A one-dimensional cluster ABC with contact forces

The real line holds one particle A of mass 9, one particle B of mass 2 and a fixed centre C. H = Σpᵢ²/2mᵢ + Σgᵢⱼδ(xᵢ − xⱼ) over three pairs (ħ = 1), where g(AB) = 1, g(AC) = −1 and g(BC) = −1. Is ABC stable, and where is the bottom E of its spectrum?

Decimal bounds, including those on the margin of stability, are rounded outwards (lower ones down, upper ones up). Percentages come from the printed bounds.

A pair of reduced mass μ has the cusp exp(−κ|x|), with κ = −μg: κ(AB) = −1 × 18/11 = −18/11, κ(AC) = 1 × 9 = 9 and κ(BC) = 1 × 2 = 2. So AC is bound at −½ × 9 × 1 = −9/2 and BC is bound at −½ × 2 × 1 = −1.

Share each particle's kinetic energy equally among its attractive pairs (one for A, one for B), which then have reduced masses μ(AC) = 9 and μ(BC) = 2. Dropping the AB repulsion leaves E ≥ −Σμg²/2 = −11/2 = −5.5000.

Barta: E is at least the least Hψ/ψ of any positive ψ. The product ψ of the three cusps cancels every δ, and decays in each gap at the rate a = Σκ of the pairs spanning it. With vᵢ = −∂ᵢ ln ψ/mᵢ, the three orderings up to reflection have
ordering | a | v | Hψ/ψ = −Σ½mv² | probability
ABC | 81/11, 11 | −9/11, −20/11, 0 | −729/242 − 400/121 = −139/22 | 2/103
ACB | 81/11, 4/11 | −9/11, 0, 2/11 | −729/242 − 4/121 = −67/22 | 121/206
BAC | 4/11, 11 | −2/11, −13/11, 0 | −4/121 − 1521/242 = −139/22 | 81/206
The least value, in ABC and BAC, proves E ≥ −139/22 ≥ −6.3182. The probabilities go as 1/Πa, and averaging gives E ≤ −9961/2266 ≤ −4.3958.

The v need not be a gradient. Squaring ∂ᵢ + mᵢvᵢ proves E ≥ −max Σ½mv² whenever the separation speeds of two neighbours, before and after their exchange, add up to at least −2g: −2 for AB, 2 for AC and 2 for BC. The centre C keeps v = 0. The optimum rounds to this, with v reversed and negated in mirror images.
ordering | v | Σ½mv²
ABC | −0.58, −1.74, 0 | 4.5414
ACB | −1, 0, 0.26 | 4.5676
BAC | −0.16, −1, 0 | 4.5256
In ACB, for instance, AC has 1 + 1 = 2 with CAB and CB has 0.26 + 1.74 = 2 with ABC. Hence E ≥ −4.5676.

For an upper bound, let the rate in a gap depend freely on the two groups that it separates: a = 8.7 for A–BC, 0.18 for B–AC and 9.5 for C–AB.
ordering | probability | v | Σ½mv² | contacts Σga
ABC | 0.0098 | −29/30, −0.4, 0 | 4.365 | 8.7 − 9.5 = −0.8
ACB | 0.5169 | −29/30, 0, 0.09 | 4.213 | −8.7 − 0.18 = −8.88
BAC | 0.4733 | −0.09, −233/225, 0 | 4.834 | 0.18 − 9.5 = −9.32
The unrounded entries give E ≤ −4.5007, and sums of 3, 8 and 24 such functions give −4.5172, −4.5264 and −4.5271 (0.27 s).

Against E ≤ −4.5271, relative gaps are 21% for shared kinetic energy, 40% for Barta and 0.44% for the unrounded v, whose bound is −4.5469 (6 ms). Dropping the AB repulsion lowers that to −5.500. Uncertified, the optimum's multipliers (and the trial state) give probability 0.495 (0.507) to ACB, 0.476 (0.474) to BAC and 0.029 (0.019) to ABC, while ⟨δ⟩ is 0.31 (0.29) for AB, 8.89 (8.94) for AC and 0.51 (0.40) for BC.

Thresholds are −9/2 for B + AC, −1 for A + BC and 0 for C + AB. So ABC is stable, by at least 0.0271 and at most 0.0469, against B + AC.